Solvable potentials from below for a quadratic-plus-quartic potential in three dimensions

(a) A particle in three dimensions has H = −∇² + V with V = 9r⁴ + r²/4 (ħ²/2m = 1). E₀ < E₁ < … are its levels with angular momentum ℓ = 1. Bound the first levels from below, each by its own solvable potential, and enclose the spacing E₁ − E₀.
(b) As in (a), with V = 9r⁴ + 9r².

Bounds are rounded outwards (lower ones down, upper ones up). Percentages and bounds on E₁ − E₀ come from the rounded numbers as printed.

(a) Writing ψ = rYf(r), with Y a spherical harmonic, makes f a radial function in 5 dimensions, with ∇²f = f″ + 4f′/r and weight r⁴.

By the min–max principle, V ≥ V₀ + C everywhere puts each level at least C above the matching level of V₀. The best V₀ can differ for each n.

Level n = 0. The harmonic potential V₀ = 49r²/4 has levels eₙ = (7/2)(4n + 5). Since
  V − V₀ + 4 = 9r⁴ − 12r² + 4 = 9(r² − 2/3)² ≥ 0
min–max gives E₀ ≥ 35/2 − 4 = 27/2.

Level n = 1. The harmonic potential V₀ = 16r² has levels eₙ = 4(4n + 5). Since
  V − V₀ + 441/64 = 9r⁴ − 63r²/4 + 441/64 = 9(r² − 7/8)² ≥ 0
min–max gives E₁ ≥ 36 − 441/64 = 1863/64.

Level n = 2. The harmonic potential V₀ = 25r² has levels eₙ = 5(4n + 5). Since
  V − V₀ + 137/8 = 9r⁴ − 99r²/4 + 137/8 = 9(r² − 11/8)² + 7/64 ≥ 0
min–max gives E₂ ≥ 65 − 137/8 = 383/8.

Upper bounds. The eigenvalues of H on any two-dimensional subspace, its Ritz values, lie above E₀ and E₁ in turn. Take φ = r^(1/4) e^(−5r²/2) and the orthogonal χ = (r² − 11/20)φ. Matrix elements are taken as (g, Hh) = ∫(g′h′ + Vgh). Averaging over the normalized φ², ⟨rⁿ⁺²⟩/⟨rⁿ⟩ = (2n + 11)/20, so ⟨1/r²⟩ = 20/7, ⟨r²⟩ = 11/20, ⟨r⁴⟩ = 33/80, ⟨r⁶⟩ = 627/1600 and ⟨r⁸⟩ = 14421/32000. Then
  (φ, Hφ) = ⟨9r⁴ + 101r²/4 − 5/2 + 1/(16r²)⟩ = 297/80 + 1111/80 − 5/2 + 5/28 = 2139/140
  (φ, Hχ) = ⟨9r⁶ + 203r⁴/10 − 2111r²/80 + 31/16 − 11/(320r²)⟩ = 5643/1600 + 6699/800 − 23221/1600 + 31/16 − 11/112 = −433/560
  (χ, Hχ) = ⟨9r⁸ + 307r⁶/20 − 19021r⁴/400 + 42321r²/1600 − 11/8 + 121/(6400r²)⟩ = 129789/32000 + 192489/32000 − 627693/32000 + 465531/32000 − 11/8 + 121/2240 = 51557/14000
  ‖χ‖² = ⟨r⁴ − 11r²/10 + 121/400⟩ = 33/80 − 121/200 + 121/400 = 11/100
The Ritz values solve (E − 2139/140)(E − 4687/140) = 187489/34496, so E₀ ≤ 3413/140 − √((91/10)² + 187489/34496) < 15.0 and E₁ ≤ 3413/140 + √((91/10)² + 187489/34496) < 33.8.

So 13.5 ≤ E₀ ≤ 15.0 and 29.1 ≤ E₁ ≤ 33.8, which gives 14.1 ≤ E₁ − E₀ ≤ 20.3. Numerically (not certified) the levels are 14.95, 33.57 and 55.10, so the lower bounds 13.5, 29.1 and 47.8 miss by 7.8%, 24% and 39% of the first spacing.

(b) Level n = 0. The harmonic potential V₀ = 81r²/4 has levels eₙ = (9/2)(4n + 5). Since
  V − V₀ + 225/64 = 9r⁴ − 45r²/4 + 225/64 = 9(r² − 5/8)² ≥ 0
min–max gives E₀ ≥ 45/2 − 225/64 = 1215/64.

Level n = 1. The harmonic potential V₀ = 25r² has levels eₙ = 5(4n + 5). Since
  V − V₀ + 64/9 = 9r⁴ − 16r² + 64/9 = 9(r² − 8/9)² ≥ 0
min–max gives E₁ ≥ 45 − 64/9 = 341/9.

Level n = 2. The harmonic potential V₀ = 121r²/4 has levels eₙ = (11/2)(4n + 5). Since
  V − V₀ + 101/8 = 9r⁴ − 85r²/4 + 101/8 = 9(r² − 85/72)² + 47/576 ≥ 0
min–max gives E₂ ≥ 143/2 − 101/8 = 471/8.

Upper bounds. Take φ = r^(1/4) e^(−11r²/4) and the orthogonal χ = (r² − 1/2)φ. Averaging over the normalized φ², ⟨rⁿ⁺²⟩/⟨rⁿ⟩ = (2n + 11)/22, so ⟨1/r²⟩ = 22/7, ⟨r²⟩ = 1/2, ⟨r⁴⟩ = 15/44, ⟨r⁶⟩ = 285/968 and ⟨r⁸⟩ = 6555/21296. Then
  (φ, Hφ) = ⟨9r⁴ + 157r²/4 − 11/4 + 1/(16r²)⟩ = 135/44 + 157/8 − 11/4 + 11/56 = 6203/308
  (φ, Hχ) = ⟨9r⁶ + 139r⁴/4 − 267r²/8 + 31/16 − 1/(32r²)⟩ = 2565/968 + 2085/176 − 267/16 + 31/16 − 11/112 = −298/847
  (χ, Hχ) = ⟨9r⁸ + 121r⁶/4 − 247r⁴/4 + 229r²/8 − 5/4 + 1/(64r²)⟩ = 58995/21296 + 285/32 − 3705/176 + 229/16 − 5/4 + 11/224 = 139269/37268
  ‖χ‖² = ⟨r⁴ − r² + 1/4⟩ = 15/44 − 1/2 + 1/4 = 1/11
The Ritz values solve (E − 6203/308)(E − 139269/3388) = 88804/65219, so E₀ ≤ 103751/3388 − √((2537/242)² + 88804/65219) < 20.1 and E₁ ≤ 103751/3388 + √((2537/242)² + 88804/65219) < 41.2.

So 18.9 ≤ E₀ ≤ 20.1 and 37.8 ≤ E₁ ≤ 41.2, which gives 17.7 ≤ E₁ − E₀ ≤ 22.3. Numerically (not certified) the levels are 20.04, 41.04 and 64.67, so the lower bounds 18.9, 37.8 and 58.8 miss by 5.4%, 15% and 28% of the first spacing.